Lower bounds from smaller clusters, for a biexciton with hole mass 2 and electron masses 10 and 1 in a plane

Four point charges move in a continuous plane, with H = Σ pᵢ²/2mᵢ + Σᵢ<ⱼ qᵢqⱼ/rᵢⱼ and ħ = 1. Particles 1 to 4 have charges −1, +1, +1, −1 and masses 10, 2, 2, 1. E is the bottom of the spectrum, at zero total momentum, with identical particles symmetric in space. Labels such as 12 name groups of particles. Bound E by splitting H.

Bounds are rounded outwards (lower ones down, upper ones up). Gaps, and percentages of them, come from the printed numbers.

If H is split into pieces, E is at least the sum of their ground energies. An attraction −g/r with kinetic energy νk²/2, where the momentum k is conjugate to the separation, has the ground energy −2g²/ν. An isolated pair has ν = 1/mᵢ + 1/mⱼ:
attracting pairs | g | ν | energy alone
12, 13 | 1 | 0.6 | −10/3
24, 34 | 1 | 1.5 | −4/3

Drop the repulsions (14, 23) and divide each particle's kinetic energy equally among its attractions. Rounded down, the pairs get ν₁₂ = ν₁₃ = 0.3; ν₂₄ = ν₃₄ = 0.75, so E ≥ −2[2 × 1/0.3 + 2 × 1/0.75] ≥ −18.667. Better, particle 1 gives 0.5 to 12 and 0.5 to 13; 2 gives 0.95 to 12 and 0.05 to 24; 3 gives 0.95 to 13 and 0.05 to 34; 4 gives 0.5 to 24 and 0.5 to 34. Then ν₁₂ = ν₁₃ = ν₂₄ = ν₃₄ = 0.525, and E ≥ −2[4 × 1/0.525] ≥ −15.239.

At zero total momentum p₁ can be eliminated, and any combination Σcₙpₙ with cⱼ − cᵢ = 1 (and c₁ = 0) is conjugate to the separation of i and j. A semidefinite program picks
k₁₂ = p₂ + 0.13p₃ + 0.35p₄, ν₁₂ = 0.528
k₁₃ = 0.13p₂ + p₃ + 0.35p₄, ν₁₃ = 0.528
k₂₄ = −0.25p₂ + 0.08p₃ + 0.75p₄, ν₂₄ = 0.857
k₃₄ = 0.08p₂ − 0.25p₃ + 0.75p₄, ν₃₄ = 0.857
To three decimals, Σνk² is 0.596p₂² + 0.596p₃² + 1.093p₄² + 0.206p₂·p₃ + 0.199p₂·p₄ + 0.199p₃·p₄, and twice the kinetic energy is 0.6p₂² + 0.6p₃² + 1.1p₄² + 0.2p₂·p₃ + 0.2p₂·p₄ + 0.2p₃·p₄. Unrounded, the latter minus the former is positive semidefinite. So E ≥ −2[2 × 1/0.528 + 2 × 1/0.857] ≥ −12.244.

A triple can also keep part of a repulsion. Each takes a positive part of the kinetic form, which fixes its three ν (rounded here, with their shares of the isolated values; the rest of each is spent in triples that lack that pair). Its energy is at least inf (hφ)/φ for its Hamiltonian h and any φ > 0 (Barta). Here log φ is a polynomial of 255 terms in compactified distances, and Bernstein expansions verify the infimum. With optimized shares:
123: potential −0.69/r₁₂ − 0.69/r₁₃ + 0.83/r₂₃, with ν₁₂ = 0.3723 (62%), ν₁₃ = 0.3723 (62%), ν₂₃ = 0.4013 (40%). Its pair 12 alone would have −2.558, and the triple is above −2.6265.
124 (and likewise 134): potential −0.31/r₁₂ − 0.73/r₂₄ + 0.5/r₁₄, with ν₁₂ = 0.2143 (36%), ν₂₄ = 0.8087 (54%), ν₁₄ = 0.2541 (23%). Its pair 24 alone would have −1.318, and the triple is above −1.3423.
234: potential −0.27/r₂₄ − 0.27/r₃₄ + 0.17/r₂₃, with ν₂₄ = 0.4136 (28%), ν₃₄ = 0.4136 (28%), ν₂₃ = 0.0204 (2.0%). Its pair 24 alone would have −0.3525, and the triple is above −0.5856.
So E ≥ −2.6265 − 2 × 1.3423 − 0.5856 ≥ −5.897.

From above, 200 correlated Gaussians give E ≤ −5.135, in ball arithmetic. Relative to that energy:
pieces | E ≥ | gap | seconds
pairs, equal shares | −18.667 | 264% | –
pairs, tuned shares | −15.239 | 197% | –
pairs, mixed momenta | −12.244 | 138% | 0.02
triples | −5.897 | 15% | 130
Thus −5.897 ≤ E ≤ −5.135, from the row for triples. Triples close 89% of the gap that pairs leave.

The rest is uncertified. The triples' own trial energies add up to −5.808, so up to about 12% of their gap comes from bounding them, and the rest from the splitting. With the repulsions dropped, the best triples would give about −11.7. In the Gaussian state the repulsion is 1.78 (14) and 2.15 (23), or 55% of the pairs' gap of 7.109. Each triple's mean in that state exceeds its bound. The last column is the loss, relative to |E|, of the best splitting without that triple and its copies.
triple | mean | excess, over all copies | loss without it
123 | −2.4472 | 0.1793 | 29%
124 (×2) | −1.1284 | 0.4278 | 44%
234 | −0.4317 | 0.1539 | 5.5%

The relaxations' optimal ⟨1/r⟩, beside the Gaussian state's:
pairs | coupling | pairs' optimum | triples' optimum | Gaussians
12, 13 | −1 | 7.58 | 4.7 | 4.82
14 | +1 | dropped | 1.5 | 1.78
23 | +1 | dropped | 1.6 | 2.15
24, 34 | −1 | 4.67 | 2.7 | 2.29